Checking a proposed bound for the Ising model in a tilted field on two triangles that share a side

Each site has a spin ½ with Pauli matrices X, Y, Z, and a string is a product of these. A bound on the lowest eigenvalue E₀ is claimed by adding the numbered lines. Is the proof sound, and is the claim true?
  (a) H = −Z₁Z₂ − Z₁Z₃ − Z₂Z₃ − Z₂Z₄ − Z₃Z₄ − X₁ − X₂ − X₃ − X₄ − Z₁ − Z₂ − Z₃ − Z₄
    (1) −Z₂Z₄ − Z₂ − Z₄ ≥ −1, as the strings commute, and their product keeps the three terms from all being negative
    (2) −X₁ − Z₁ ≥ −√2, as these anticommute
    (3) −X₂ − Z₁Z₂ ≥ −√2, as these anticommute
    (4) −X₃ − Z₃ ≥ −√2, as these anticommute
    (5) −Z₁Z₃ ≥ −1
    (6) −Z₂Z₃ ≥ −1
    (7) −X₄ − Z₃Z₄ ≥ −√2, as these anticommute
    Claim: E₀ ≥ −3 − 4√2
  (b) H = −2Z₁Z₂ − Z₁Z₃ − Z₂Z₃ − 2Z₂Z₄ − Z₃Z₄ − 3X₁ − X₂ − X₃ − 3X₄ − Z₁ − 2Z₂ − Z₃ − Z₄
    (1) −3X₁ − Z₁ − 2Z₁Z₂ ≥ −√14, as these anticommute
    (2) −X₂ − 2Z₂ ≥ −√5, as these anticommute
    (3) −X₃ − Z₃ ≥ −√2, as these anticommute
    (4) −Z₁Z₃ ≥ −1
    (5) −Z₂Z₃ ≥ −1
    (6) −3X₄ − 2Z₂Z₄ ≥ −√13, as these anticommute
    (7) −Z₄ ≥ −1
    (8) −Z₃Z₄ ≥ −1
    Claim: E₀ ≥ −4 − √2 − √5 − √13 − √14
  (c) H = −Z₁Z₂ − Z₁Z₃ − Z₂Z₃ − Z₂Z₄ − Z₃Z₄ − 2X₁ − 2X₂ − 2X₃ − 2X₄ − Z₁ − 2Z₂ − 2Z₃ − Z₄
    (1) −Z₂Z₃ − 2Z₂ − 2Z₃ ≥ −3, as one term is frustrated
    (2) −2X₁ − Z₁ ≥ −√5, as these anticommute
    (3) −2X₂ − Z₁Z₂ ≥ −√5, as these anticommute
    (4) −2X₃ − Z₁Z₃ ≥ −√5, as these anticommute
    (5) −2X₄ − Z₄ ≥ −√5, as these anticommute
    (6) −Z₂Z₄ ≥ −1
    (7) −Z₃Z₄ ≥ −1
    Claim: E₀ ≥ −5 − 4√5

Proved bounds are rounded outwards (lower ones down, upper ones up). Percentages come from the rounded numbers as printed.

(a) Line by line:
(1) (−Z₂Z₄)(−Z₂) = Z₄, so when the first two terms are negative the third is negative too. The least value is −3, not −1.
(2) (−X₁ − Z₁)² = 2, so the minimum is −√2.
(3) (−X₂ − Z₁Z₂)² = 2, so the minimum is −√2.
(4) (−X₃ − Z₃)² = 2, so the minimum is −√2.
(5) (−Z₁Z₃)² = 1, so the minimum is −1.
(6) (−Z₂Z₃)² = 1, so the minimum is −1.
(7) (−X₄ − Z₃Z₄)² = 2, so the minimum is −√2.
The left sides add up to H. With line (1) corrected, the argument proves only E₀ ≥ −3 − √2 − √2 − √2 − 1 − 1 − √2 = −5 − 4√2 ≥ −10.6569, against the claimed −3 − 4√2 ≈ −8.6569.

For an upper bound, take these blocks side by side (unnormalized, with Z = 1 on ↑):
  6|↑⟩ + |↓⟩ on site 1, with ⟨X₁⟩ = 12/37, ⟨Z₁⟩ = 35/37
  7|↑↑⟩ + |↑↓⟩ + |↓↑⟩ on sites 2 and 3, with ⟨X₂⟩ = ⟨X₃⟩ = 14/51, ⟨Z₂⟩ = ⟨Z₃⟩ = 49/51, ⟨Z₂Z₃⟩ = 47/51
  6|↑⟩ + |↓⟩ on site 4, with ⟨X₄⟩ = 12/37, ⟨Z₄⟩ = 35/37
A term's mean is the product of its parts' means in the blocks. This gives ⟨H⟩ = −(35/37)·(49/51) − (35/37)·(49/51) − 47/51 − (49/51)·(35/37) − (49/51)·(35/37) − 12/37 − 14/51 − 14/51 − 12/37 − 35/37 − 49/51 − 49/51 − 35/37 ≤ −9.5680. That is below the claimed bound, so the claim is false.

Hence −10.6569 ≤ E₀ ≤ −9.5680, a gap of 11% of the trial energy's depth below the spectrum's mean (at 0). Numerically (uncertified) E₀ ≈ −9.5812, so the lower bound has 99% of the slack.

(b) Line by line:
(1) Z₁ and Z₁Z₂ commute, and leave the cross term 2(−Z₁)(−2Z₁Z₂) = 4Z₂. The square is 14 + 4Z₂, so the minimum is −3√2, not −√14.
(2) (−X₂ − 2Z₂)² = 5, so the minimum is −√5.
(3) (−X₃ − Z₃)² = 2, so the minimum is −√2.
(4) (−Z₁Z₃)² = 1, so the minimum is −1.
(5) (−Z₂Z₃)² = 1, so the minimum is −1.
(6) (−3X₄ − 2Z₂Z₄)² = 13, so the minimum is −√13.
(7) (−Z₄)² = 1, so the minimum is −1.
(8) (−Z₃Z₄)² = 1, so the minimum is −1.
The left sides add up to H. With line (1) corrected, the argument proves only E₀ ≥ −3√2 − √5 − √2 − 1 − 1 − √13 − 1 − 1 = −4 − 4√2 − √5 − √13 ≥ −15.4985, against the claimed −4 − √2 − √5 − √13 − √14 ≈ −14.9975.

For an upper bound, take these blocks side by side:
  3|↑⟩ + |↓⟩ on site 1, with ⟨X₁⟩ = 3/5, ⟨Z₁⟩ = 4/5
  |↑⟩ on site 2, with ⟨X₂⟩ = 0, ⟨Z₂⟩ = 1
  6|↑⟩ + |↓⟩ on site 3, with ⟨X₃⟩ = 12/37, ⟨Z₃⟩ = 35/37
  3|↑⟩ + |↓⟩ on site 4, with ⟨X₄⟩ = 3/5, ⟨Z₄⟩ = 4/5
This gives ⟨H⟩ = −2·(4/5) − (4/5)·(35/37) − 35/37 − 2·(4/5) − (35/37)·(4/5) − 3·(3/5) − 12/37 − 3·(3/5) − 4/5 − 2 − 35/37 − 4/5 = −2614/185 ≤ −14.1297. That does not contradict the claim.

On any set of mutually anticommuting strings P, Σ⟨P⟩² ≤ 1, because the operator Σ⟨P⟩P has the mean Σ⟨P⟩² and squares to that same number. These inequalities can be added with weights. The weighted sets
  1 × {X₁, Z₁}
  2 × {X₂, Z₂}
  2 × {Z₁Z₂, X₁}
  1 × {X₃, Z₃}
  1 × {Z₁Z₃, X₁}
  1 × {Z₂Z₃, X₃}
  1 × {X₄, Z₄}
  2 × {Z₂Z₄, X₄}
  1 × {Z₃Z₄, X₄}
add up to 2⟨Z₁Z₂⟩² + ⟨Z₁Z₃⟩² + ⟨Z₂Z₃⟩² + 2⟨Z₂Z₄⟩² + ⟨Z₃Z₄⟩² + 4⟨X₁⟩² + 2⟨X₂⟩² + 2⟨X₃⟩² + 4⟨X₄⟩² + ⟨Z₁⟩² + 2⟨Z₂⟩² + ⟨Z₃⟩² + ⟨Z₄⟩² ≤ 12. By Cauchy–Schwarz, with each squared coupling divided by its coefficient in that sum,
  ⟨H⟩² ≤ 12·(4/2 + 1 + 1 + 4/2 + 1 + 9/4 + 1/2 + 1/2 + 9/4 + 1 + 4/2 + 1 + 1) = 210,
so E₀ ≥ −√210 ≥ −14.4914. The claim is true, though its proof was not sound.

Hence −14.4914 ≤ E₀ ≤ −14.1297, a gap of 2.6% of the trial energy's depth below the spectrum's mean (at 0). Numerically E₀ ≈ −14.2268, so the lower bound has 73% of the slack.

(c) Line by line:
(1) (−Z₂Z₃)(−Z₂) = Z₃, so when the first two terms are negative the third is negative too. The least value is −5, not −3.
(2) (−2X₁ − Z₁)² = 5, so the minimum is −√5.
(3) (−2X₂ − Z₁Z₂)² = 5, so the minimum is −√5.
(4) (−2X₃ − Z₁Z₃)² = 5, so the minimum is −√5.
(5) (−2X₄ − Z₄)² = 5, so the minimum is −√5.
(6) (−Z₂Z₄)² = 1, so the minimum is −1.
(7) (−Z₃Z₄)² = 1, so the minimum is −1.
The left sides add up to H. With line (1) corrected, the argument proves only E₀ ≥ −5 − √5 − √5 − √5 − √5 − 1 − 1 = −7 − 4√5 ≥ −15.9443, against the claimed −5 − 4√5 ≈ −13.9443.

For an upper bound, take these blocks side by side:
  3|↑⟩ + |↓⟩ on site 1, with ⟨X₁⟩ = 3/5, ⟨Z₁⟩ = 4/5
  5|↑⟩ + |↓⟩ on site 2, with ⟨X₂⟩ = 5/13, ⟨Z₂⟩ = 12/13
  5|↑⟩ + |↓⟩ on site 3, with ⟨X₃⟩ = 5/13, ⟨Z₃⟩ = 12/13
  3|↑⟩ + |↓⟩ on site 4, with ⟨X₄⟩ = 3/5, ⟨Z₄⟩ = 4/5
This gives ⟨H⟩ = −(4/5)·(12/13) − (4/5)·(12/13) − (12/13)·(12/13) − (12/13)·(4/5) − (12/13)·(4/5) − 2·(3/5) − 2·(5/13) − 2·(5/13) − 2·(3/5) − 4/5 − 2·(12/13) − 2·(12/13) − 4/5 ≤ −13.0366. That does not contradict the claim.

The weighted sets
  2 × {X₁, Z₁}
  4 × {X₂, Z₂}
  2 × {Z₁Z₂, X₁}
  4 × {X₃, Z₃}
  1 × {Z₁Z₃, X₁}
  1 × {Z₁Z₃, X₃}
  2 × {Z₂Z₃, X₂}
  2 × {X₄, Z₄}
  2 × {Z₂Z₄, X₄}
  1 × {Z₃Z₄, X₃}
  1 × {Z₃Z₄, X₄}
add up to 2⟨Z₁Z₂⟩² + 2⟨Z₁Z₃⟩² + 2⟨Z₂Z₃⟩² + 2⟨Z₂Z₄⟩² + 2⟨Z₃Z₄⟩² + 5⟨X₁⟩² + 6⟨X₂⟩² + 6⟨X₃⟩² + 5⟨X₄⟩² + 2⟨Z₁⟩² + 4⟨Z₂⟩² + 4⟨Z₃⟩² + 2⟨Z₄⟩² ≤ 22. By Cauchy–Schwarz,
  ⟨H⟩² ≤ 22·(1/2 + 1/2 + 1/2 + 1/2 + 1/2 + 4/5 + 4/6 + 4/6 + 4/5 + 1/2 + 4/4 + 4/4 + 1/2) = 2783/15,
so E₀ ≥ −13.6211. The claim is true, though its proof was not sound.

Hence −13.6211 ≤ E₀ ≤ −13.0366, a gap of 4.5% of the trial energy's depth below the spectrum's mean (at 0). Numerically E₀ ≈ −13.0611, so the lower bound has 96% of the slack.